Ground state of a quantum tree with one Dirichlet end

The wires are AB, CE, EG of length 2; AD, EH, HK, HO of length 3; AC, CF, GI, GJ of length 6. On each, the Hamiltonian is −d²/dx². At an end marked O, ψ = 0. At the vertices A to K, ψ is continuous and its outgoing slopes add up to zero. Bound the lowest level λ₁.

Bounds are rounded outwards (lower ones down, upper ones up), and the tabulated energies are rounded up. Gaps come from the printed bounds.

The total length is 42, and cutting AB, AC, AD, CE, CF, EG, EH, GI, GJ, HK or HO would isolate a part from O, so rearrangement onto an interval with one free end gives λ₁ ≥ π²/7056 ≥ 0.00139.

The torsion function w solves −w″ = 1. Its vertex values, named after the vertices, obey Σ(own − neighbour's)/ℓ = Σℓ/2, summed over a vertex's wires, of lengths ℓ:

6A − 3B − C − 2D = 33
−A + B = 2
−A + 5C − 3E − F = 42
−2A + 2D = 9
−3C + 8E − 3G − 2H = 21
−C + F = 18
−3E + 5G − I − J = 42
−2E + 6H − 2K = 27
−G + I = 18
−G + J = 18
−2H + 2K = 9

So (A, B, C, D, E, F, G, H, I, J, K) = (618, 622, 522, 627, 450, 558, 502, 243, 538, 538, 252)/2.

wire | ℓ | w, with x from the first end | maximum | ∫w | ∫w²
AB | 2 | 309 + 2x − x²/2 | 311 at B | 1862/3 | 192614.3
AC | 6 | 309 − 5x − x²/2 | 309 at A | 1728 | 498826.8
AD | 3 | 309 + 3x − x²/2 | 627/2 at D | 936 | 292037.4
CE | 2 | 261 − 17x − x²/2 | 261 at C | 1460/3 | 118638.3
CF | 6 | 261 + 6x − x²/2 | 279 at F | 1638 | 447346.8
EG | 2 | 225 + 14x − x²/2 | 251 at G | 1430/3 | 113718.3
EH | 3 | 225 − 33x − x²/2 | 225 at E | 522 | 93506.4
GI | 6 | 251 + 6x − x²/2 | 269 at I | 1578 | 415186.8
GJ | 6 | 251 + 6x − x²/2 | 269 at J | 1578 | 415186.8
HK | 3 | 243/2 + 3x − x²/2 | 126 at K | 747/2 | 46506.2
HO | 3 | 243/2 − 39x − x²/2 | 243/2 at H | 369/2 | 15037.7

For a positive function, the least value of −w″/w is a lower bound (Barta), so λ₁ ≥ 1/max w ≥ 0.003189. As a trial state, w gives λ₁ ≤ ∫w/∫w² ≈ 10122/2648606, at most 0.003822.

A bound on λ₂ comes from the trace of the Green function. Between vertices it is the inverse R of the conductance matrix, and R has the lower triangle

A: 14
B: 14 16
C: 8 8 8
D: 14 14 8 17
E: 6 6 6 6 6
F: 8 8 8 8 6 14
G: 6 6 6 6 6 6 8
H: 3 3 3 3 3 3 3 3
I: 6 6 6 6 6 6 8 3 14
J: 6 6 6 6 6 6 8 3 8 14
K: 3 3 3 3 3 3 3 3 3 3 6

Setting ψ = 0 at all vertices lowers no level, and reduces Σ1/λₙ by T = Σℓ(Rᵤᵤ + Rᵤᵥ + Rᵥᵥ)/3 = (88 + 180 + 135 + 40 + 180 + 40 + 36 + 180 + 180 + 36 + 9)/3 = 368. It leaves the lowest levels π²/36 and π²/36. So 1/λ₁ ≤ T + 36/π², or λ₁ ≥ 0.002690, and 1/λ₂ ≤ T + 72/π² − 1/0.003822, or λ₂ ≥ 0.00879.

The energy of w is 10122/2648606 ≈ 0.0038216, and its variance is 42/2648606 − 0.0038216² ≈ 1.253×10⁻⁶. Temple's bound is 0.0038216 − 1.253×10⁻⁶/(0.00879 − 0.0038216), so λ₁ ≥ 0.003569, above Barta's 0.003189. Each further step solves −v″ = w and replaces w by v. The table gives its energy and variance, and Temple's bound both with λ₂ ≥ 0.00879 and with λ₂ ≥ 0.019, which an exact count of levels proves.

step | upper | variance | lower, with 0.00879 | with 0.019 | smaller gap/upper | time so far
1 | 0.003822 | 1.253×10⁻⁶ | 0.003569 | 0.003739 | 2.2% | <1 ms
2 | 0.003805691 | 5.4×10⁻⁹ | 0.00380460 | 0.00380533 | 0.0095% | 2 ms
3 | 0.00380543527 | 1.504×10⁻¹⁰ | 0.0038054050 | 0.0038054253 | 0.00026% | 3 ms